Bound states of a network with eleven attractive vertices and one lead

The wires are AB, AC, CD, CE, DF, EK, FG, GH, GI, GJ, IL, JK, LM, MN of length 1. A half-infinite lead starts at I. A continuous ψ has the energy ∫ψ′² + Σαψ(vertex)², with α = −2 at A, E, F, J and L; α = −1 at D, H, I, K, M and N; α = 0 at B, C and G. Count the levels λ = −κ² below the continuum, and bound them.

Bounds on λ and κ are rounded outwards (lower ones down, upper ones up), and for the supersolution κ coth κℓ is rounded down and κ/sinh κℓ up. Percentages and factors come from the printed bounds, and are rounded up.

For given vertex values, named after the vertices, the least energy is approached with ψ linear on the wires and nearly constant on the leads:

B² + 3C² + D² + 4G² + I² + K² + M² − 2AB − 2AC − 2CD − 2CE − 2DF − 2EK − 2FG − 2GH − 2GI − 2GJ − 2IL − 2JK − 2LM − 2MN
= (B − A)² − (A + C)² + 4(C − D/4 − E/4)² + (3/4)(D − E/3 − 4F/3)² − (1/3)(E + F + 3K)² − (F + G − K)² + (I − G − L)² + 5(K − G/5 − J/5)² − (1/5)(J + 6G)² + 11(G − H/11 − L/11)² − (1/11)(H + L)² − (L + M)² + 2(M − N/2)² − (1/2)N².

With seven negative squares, there are exactly seven negative levels.

Cutting every wire at its midpoint lowers all levels, and forcing ψ = 0 at a vertex's neighbours raises the lowest. Either way, each attractive vertex is left at the centre of a star, whose κ solves one equation.

vertex | cut star | pinned star
A, E, F, J, L | κ[2 tanh(κ/2)] = 2, κ ≤ 1.544 | unbound: Σ1/ℓ = 2 ≥ 2
D, K, M | κ[2 tanh(κ/2)] = 1, κ ≤ 1.044 | unbound: Σ1/ℓ = 2 ≥ 1
H, N | κ[tanh(κ/2)] = 1, κ ≤ 1.544 | unbound: Σ1/ℓ = 1 ≥ 1
I | κ[1 + 2 tanh(κ/2)] = 1, κ ≤ 0.624 | unbound: Σ1/ℓ = 2 ≥ 1

So λ₁ ≥ −2.39. No pinned star binds, though the network does.

For given vertex values, the least energy plus κ²∫ψ² is a quadratic form. Its matrix Q has the diagonal α + κ×(leads) + Σκ coth κℓ and the off-diagonals −κ/sinh κℓ. At κ = 1.28, (κ coth κℓ, κ/sinh κℓ) is (1.494, 0.772) for ℓ = 1. Rounded down and applied to (7, 4, 4, 5, 11, 8, 5, 8, 10, 11, 9, 37, 37, 58), Q gives

A: 0.988×7 − 0.772×(4 + 4) = 0.74
B: 1.494×4 − 0.772×7 = 0.572
C: 4.482×4 − 0.772×(7 + 5 + 11) = 0.172
D: 1.988×5 − 0.772×(4 + 8) = 0.676
E: 0.988×11 − 0.772×(4 + 9) = 0.832
F: 0.988×8 − 0.772×(5 + 5) = 0.184
G: 5.976×5 − 0.772×(8 + 8 + 10 + 11) = 1.316
H: 0.494×8 − 0.772×5 = 0.092
I: 3.268×10 − 0.772×(5 + 37) = 0.256
J: 0.988×11 − 0.772×(5 + 9) = 0.06
K: 1.988×9 − 0.772×(11 + 11) = 0.908
L: 0.988×37 − 0.772×(10 + 37) = 0.272
M: 1.988×37 − 0.772×(37 + 58) = 0.216
N: 0.494×58 − 0.772×37 = 0.088

Such a positive vector with no negative row (a supersolution) makes Q positive semidefinite, so λ₁ ≥ −1.6384. In general Q has one negative pivot for each level below −κ². Take the pivots from A to N.

At κ = 1.275 they are 0.982, 0.883, 3.45, 1.81, 0.792, 0.645, 5.04, 0.372, 3.10, 0.818, 0.452, 0.783, 1.22, 0.0011, and at 1.274 the negative one is N's −0.0015, so −1.6257 ≤ λ₁ ≤ −1.6230.
At κ = 1.222 they are 0.909, 0.770, 3.07, 1.71, 0.682, 0.531, 4.65, 0.321, 2.94, 0.707, −0.0072, 1.37, 1.46, 0.027, and at 1.221 the negative ones are K's −0.019 and N's −0.040, so −1.4933 ≤ λ₂ ≤ −1.4908.
At κ = 1.06 they are 0.698, 0.352, 0.219, −1.48, 4.35, 0.430, 3.78, 0.165, 2.37, 0.242, 0.061, −0.080, 10.4, 0.282, and at 1.059 the negative ones are D's −2.3, L's −4.3 and N's −0.026, so −1.1236 ≤ λ₃ ≤ −1.1214.
At κ = 1.01 they are 0.638, 0.191, −3.83, 1.83, 0.806, 0.234, 2.21, −0.0073, 16.9, 2.87, 0.018, −0.797, 2.54, 0.036, and at 1.009 the negative ones are C's −4.0, H's −0.014, L's −34 and N's −0.12, so −1.0201 ≤ λ₄ ≤ −1.0180.
At κ = 0.765 they are 0.376, −1.01, 6.15, 1.24, 0.227, −0.332, 7.24, 0.074, 1.85, 0.040, −8.84, −0.270, 4.44, 0.0018, and at 0.764 the negative ones are B's −1.0, F's −0.33, K's −9.8, L's −0.29 and N's −0.0089, so −0.5853 ≤ λ₅ ≤ −0.5836.
At κ = 0.633 they are 0.260, −2.24, 5.09, 1.09, 0.061, −0.906, 5.49, −0.030, 2.60, 0.773, −10.6, −0.160, 6.75, 0.00025, and at 0.632 the negative ones are B's −2.2, F's −0.92, H's −0.030, K's −11, L's −0.16 and N's −0.0013, so −0.4007 ≤ λ₆ ≤ −0.3994.
At κ = 0.325 they are 0.070, −12.8, 4.22, 0.841, −0.221, −0.755, 5.42, −0.143, 1.44, 0.112, −0.070, 0.597, −0.548, 1.80, and at 0.324 the negative ones are B's −13, E's −0.22, F's −0.76, H's −0.14, K's −0.16, L's −0.079 and N's −0.038, so −0.10563 ≤ λ₇ ≤ −0.10497.

Against those upper bounds, κ² of the deepest cut stars overstates the binding energies by at most 47%, 60%, a factor of 2.2, a factor of 2.4, a factor of 4.1, a factor of 6.0 and a factor of 23, and the supersolution, with κ set just above the numerical ground state's, overstates the first by at most 0.95%.

With R the inverse of the zero-energy form's matrix, changing one α by −1/Rᵥᵥ makes that form singular, and a level passes through zero.

vertex | α | Rᵥᵥ | the count becomes
A | −2 | −1 | 6 for α ≥ −1
B | 0 | 0 | 7 for every α
C | 0 | 0 | 7 for every α
D | −1 | 0 | 7 for every α
E | −2 | −4 | 6 for α ≥ −7/4
F | −2 | −1 | 6 for α ≥ −1
G | 0 | 0 | 7 for every α
H | −1 | −12 | 6 for α ≥ −11/12 ≈ −0.917
I | −1 | 0 | 7 for every α
J | −2 | −5 | 6 for α ≥ −9/5
K | −1 | 0 | 7 for every α
L | −2 | −1 | 6 for α ≥ −1
M | −1 | 0 | 7 for every α
N | −1 | −2 | 6 for α ≥ −1/2